Local energies for the spin-1/2 XXZ model on an open chain of six sites

The bonds ⟨ij⟩ are 1–2, 2–3, 3–4, 4–5, 5–6. H = Σ J [SᵢˣSⱼˣ + SᵢʸSⱼʸ + Δ SᵢᶻSⱼᶻ], in the sector whose total Sᶻ is N below its maximum. Enclose the lowest eigenvalue E₀ for
  (a) N = 3; J = 4 on 3–4 and 8 elsewhere; Δ = 3
  (b) N = 3; J = 4 on 2–3, 4–5 and 16 elsewhere; Δ = −2

Bounds are rounded outwards (lower ones down, upper ones up). Percentages come from the rounded numbers as printed.

(a) Turn sites 1, 3 and 5 by π about z, which reverses the sign of the transverse terms (Marshall). No off-diagonal element is positive, so by Perron–Frobenius some ground state is nonnegative and has every symmetry. Up to the site permutation (1 6)(2 5)(3 4), and flipping all spins, the amplitudes (with their weights) are ψ₁ on ↓↓↓↑↑↑ (2), ψ₂ on ↓↓↑↓↑↑ (2), ψ₃ on ↓↓↑↑↓↑ (4), ψ₄ on ↓↓↑↑↑↓ (4), ψ₅ on ↓↑↓↑↓↑ (2), ψ₆ on ↓↑↓↑↑↓ (4), ψ₇ on ↓↑↑↓↓↑ (2). The weight w counts the configurations that share an amplitude. H is symmetric for the squared norm Σ wψ², and ⟨H⟩ = Σ wψ(Hψ)/Σ wψ². On the amplitudes, H acts as
  (Hψ)₁ = 21ψ₁ − 2ψ₂
  (Hψ)₂ = −2ψ₁ − 3ψ₂ − 8ψ₃
  (Hψ)₃ = −4ψ₂ − 9ψ₃ − 4ψ₄ − 4ψ₅
  (Hψ)₄ = −4ψ₃ + 3ψ₄ − 4ψ₆
  (Hψ)₅ = −8ψ₃ − 27ψ₅ − 8ψ₆ − 2ψ₇
  (Hψ)₆ = −4ψ₄ − 4ψ₅ − 17ψ₆ − 4ψ₇
  (Hψ)₇ = −2ψ₅ − 8ψ₆ − 3ψ₇
The row sums are 19, −13, −21, −5, −45, −29, −13, so E₀ ≥ −45 (Gershgorin).

For any positive ψ, the lowest level is a weighted average of the entry-by-entry ratios Hψ/ψ, as the overlap of ψ with that nonnegative ground state shows. So the least ratio is a lower bound (Barta), while ⟨H⟩ is an upper bound. ψ = (1, 1, 2, 1, 6, 2, 1) gives Hψ = (19, −21, −50, −13, −196, −66, −31), with ratios of about 19, −21, −25, −13, −32.67, −33, −31. The least gives E₀ ≥ −33, and ⟨H⟩ = (38 − 42 − 400 − 52 − 2352 − 528 − 62)/(2 + 2 + 16 + 4 + 72 + 16 + 2) = −1699/57 ≤ −29.8070.

ψ = (1, 1, 3, 1, 12, 4, 2) gives Hψ = (19, −29, −83, −25, −384, −128, −62), with ratios of about 19, −29, −27.67, −25, −32, −32, −31. The least gives E₀ ≥ −32, and ⟨H⟩ = (38 − 58 − 996 − 100 − 9216 − 2048 − 248)/(2 + 2 + 36 + 4 + 288 + 64 + 8) = −3157/101 ≤ −31.2574.

ψ = (1, 5, 16, 5, 80, 27, 14) gives Hψ = (11, −145, −504, −157, −2532, −855, −418), with ratios of about 11, −29, −31.5, −31.4, −31.65, −31.67, −29.86. The least gives E₀ ≥ −95/3 ≥ −31.6667, and ⟨H⟩ = (22 − 1450 − 32256 − 3140 − 405120 − 92340 − 11704)/(2 + 50 + 1024 + 100 + 12800 + 2916 + 392) ≤ −31.5892.

Hence −31.6667 ≤ E₀ ≤ −31.5892, a gap of 1.7% of the trial energy's depth below the best unsymmetrized configuration (at −27). Numerically (uncertified) E₀ ≈ −31.5967, so the lower bound has 90% of the slack.

(b) Now
  (Hψ)₁ = −12ψ₁ − 8ψ₂
  (Hψ)₂ = −8ψ₁ − 4ψ₂ − 4ψ₃
  (Hψ)₃ = −2ψ₂ − 4ψ₃ − 8ψ₄ − 2ψ₅
  (Hψ)₄ = −8ψ₃ − 8ψ₄ − 2ψ₆
  (Hψ)₅ = −4ψ₃ + 28ψ₅ − 16ψ₆ − 8ψ₇
  (Hψ)₆ = −2ψ₄ − 8ψ₅ + 16ψ₆ − 8ψ₇
  (Hψ)₇ = −8ψ₅ − 16ψ₆ + 20ψ₇
The row sums are −20, −16, −16, −18, 0, −2, −4, so E₀ ≥ −20.

ψ = (3, 2, 1, 1, 1, 1, 1) gives Hψ = (−52, −36, −18, −18, 0, −2, −4), with ratios of about −17.33, −18, −18, −18, 0, −2, −4. The least gives E₀ ≥ −18, and ⟨H⟩ = (−312 − 144 − 72 − 72 − 8 − 8)/(18 + 8 + 4 + 4 + 2 + 4 + 2) = −44/3 ≤ −14.6666.

ψ = (16, 11, 5, 5, 1, 1, 1) gives Hψ = (−280, −192, −84, −82, −16, −10, −4), with ratios of about −17.5, −17.45, −16.8, −16.4, −16, −10, −4. The least gives E₀ ≥ −35/2 = −17.5, and ⟨H⟩ = (−8960 − 4224 − 1680 − 1640 − 32 − 40 − 8)/(512 + 242 + 100 + 100 + 2 + 4 + 2) = −8292/481 ≤ −17.2390.

ψ = (88, 59, 21, 19, 4, 3, 3) gives Hψ = (−1528, −1024, −362, −326, −44, −46, −20), with ratios of about −17.36, −17.36, −17.24, −17.16, −11, −15.33, −6.67. The least gives E₀ ≥ −191/11 ≥ −17.3637, and ⟨H⟩ = (−268928 − 120832 − 30408 − 24776 − 352 − 552 − 120)/(15488 + 6962 + 1764 + 1444 + 32 + 36 + 18) ≤ −17.3231.

Hence −17.3637 ≤ E₀ ≤ −17.3231, a gap of 0.76% of the trial energy's depth below the best unsymmetrized configuration (at −12). Numerically E₀ ≈ −17.3319, so the lower bound has 78% of the slack.